Replacing the long-range repulsion in a 12-dot piece of the triangular lattice by a short-range lower bound

The dots, with one orbital each, lie on a triangular grid:

 1   2   3   4   5
   6       7       8
     9  10      11  12

The 15 nearest-neighbour bonds are 1–2–3–4–5, 9–10, 11–12, 1–6, 2–6, 3–7, 4–7, 5–8, 6–9, 7–10, 8–11 and 8–12. The Hamiltonian is H = −t Σ hᵢⱼ + U Σ nᵢ↑nᵢ↓ + Σ Vᵢⱼnᵢnⱼ, where hᵢⱼ = Σσ (c†ᵢσ cⱼσ + h.c.) hops along a bond. Here t = 1 and U = 8, so energies are in units of t. The last sum has each pair of dots once. At r spacings apart, Vᵢⱼ is 1.6/r rounded to 0.01.

E₀ is the lowest energy of this finite extended Hubbard model with four electrons. How much of the repulsion can a short-range model keep, while staying below it as an operator?

Bounds are rounded outwards (lower ones down, upper ones up), and the uniform repulsion W is rounded down. Errors come from the printed numbers.

Up to one-body terms the repulsion is ½Σᵢⱼ Vᵢⱼnᵢnⱼ, with Vᵢᵢ = U. Some of its rows are:
dot 1: 8.00, 1.60, 0.80, 0.53, 0.40, 1.60, 0.60, 0.35, 0.80, 0.60, 0.37, 0.30
dot 2: 1.60, 8.00, 1.60, 0.80, 0.53, 1.60, 0.92, 0.44, 0.92, 0.80, 0.46, 0.37
dot 3: 0.80, 1.60, 8.00, 1.60, 0.80, 0.92, 1.60, 0.60, 0.80, 0.92, 0.60, 0.46
dot 4: 0.53, 0.80, 1.60, 8.00, 1.60, 0.60, 1.60, 0.92, 0.60, 0.80, 0.80, 0.60
dot 5: 0.40, 0.53, 0.80, 1.60, 8.00, 0.44, 0.92, 1.60, 0.46, 0.60, 0.92, 0.80
dot 6: 1.60, 1.60, 0.92, 0.60, 0.44, 8.00, 0.80, 0.40, 1.60, 0.92, 0.44, 0.35

Put xᵢ = nᵢ − ρᵢ, with ρ = (0.4, 0.34, 0.27, 0.37, 0.3, 0.39, 0.27, 0.39, 0.31, 0.24, 0.31, 0.41) rounded from the density of H's numerical ground state and adjusted so that Σxᵢ = 0; all eigenvalues below are on such neutral vectors. If V − W is positive semidefinite on them, dropping ½x·(V − W)x can only lower the energy. This is Onsager's argument, and it leaves the repulsion W and a one-body potential. The simpler model's ground state, tried in the full H, also gives an upper bound. A uniform on-site W can be as large as V's least eigenvalue, 5.838, whose charge pattern is (0.02, −0.44, 0.46, −0.12, 0.10, 0.40, −0.36, −0.06, −0.38, 0.36, 0.03, 0.001). With W = 5.83, the dropped term's mean in H's numerical ground state is spread over V's eigenvectors as follows.

eigenvalue v | ⟨x²⟩ along it | ½(v − 5.83)⟨x²⟩
5.838 | 0.3031 | 0.001
5.865 | 0.3251 | 0.006
6.065 | 0.3281 | 0.039
6.192 | 0.3082 | 0.056
6.366 | 0.3361 | 0.090
6.460 | 0.2942 | 0.093
6.671 | 0.2851 | 0.120
7.358 | 0.2142 | 0.164
8.259 | 0.1608 | 0.195
8.762 | 0.1127 | 0.165
10.663 | 0.0637 | 0.154

A small semidefinite program then chooses, for each of three ranges, a W that is positive semidefinite on neutral vectors and makes that mean nearly least, and V − W ⪰ 0 is checked exactly after rounding. The longest-ranged W is not shown. The table has each entry where some W isn't 0.

dot or pair | V | W on-site | W up to one bond
1 | 8.00 | 6.46 | 7.07
2 | 8.00 | 5.80 | 6.87
3 | 8.00 | 5.80 | 6.81
4 | 8.00 | 5.69 | 6.72
5 | 8.00 | 5.94 | 6.74
6 | 8.00 | 5.77 | 6.87
7 | 8.00 | 5.82 | 6.44
8 | 8.00 | 5.85 | 6.90
9 | 8.00 | 6.02 | 7.00
10 | 8.00 | 5.68 | 6.68
11 | 8.00 | 6.31 | 6.97
12 | 8.00 | 6.38 | 7.32
1–2 | 1.60 | 0 | 0.65
1–6 | 1.60 | 0 | 0.67
2–3 | 1.60 | 0 | 0.60
2–6 | 1.60 | 0 | 0.61
3–4 | 1.60 | 0 | 0.56
3–7 | 1.60 | 0 | 0.50
4–5 | 1.60 | 0 | 0.51
4–7 | 1.60 | 0 | 0.39
5–8 | 1.60 | 0 | 0.50
6–9 | 1.60 | 0 | 0.63
7–10 | 1.60 | 0 | 0.36
8–11 | 1.60 | 0 | 0.66
8–12 | 1.60 | 0 | 0.80
9–10 | 1.60 | 0 | 0.66
11–12 | 1.60 | 0 | 0.82

Each interacting model's energy is certified by Cholesky factorization in every spin sector, in about 2.2 s. The best determinant found, which breaks spin symmetry with |n↑ − n↓| up to 0.42, gives −3.682, which is 0.451 above the last row's upper bound. Errors are measured from that bound, as shares of this correlation energy.

W | largest eigenvalue of V − W | dropped term's mean in H's state | Σ⟨nᵢ↑nᵢ↓⟩ in the simpler model | E₀ ≥ | E₀ ≤ | lower bound's error
none (Hartree) | 10.66 | 9.044 | 0.38 | −14.044 | −1.995 | 2198%
uniform on-site | 4.83 | 1.083 | 0.07 | −5.291 | −4.038 | 257%
on-site | 4.63 | 0.895 | 0.07 | −5.097 | −4.049 | 214%
up to one bond | 2.27 | 0.283 | 0.05 | −4.425 | −4.125 | 65%
up to two bonds | 1.17 | 0.130 | 0.05 | −4.266 | −4.130 | 29%
all of V | 0.00 | 0.000 | 0.05 | −4.134 | −4.133 | –

Cutting V off in the fluctuations x, while keeping the one-body potential, isn't safe. Taking U alone or U and the bonds' Vᵢⱼ as W leaves least eigenvalues of −2.16 and −2.50 in V − W, and gives energies of about −2.318 and −3.926, both above E₀.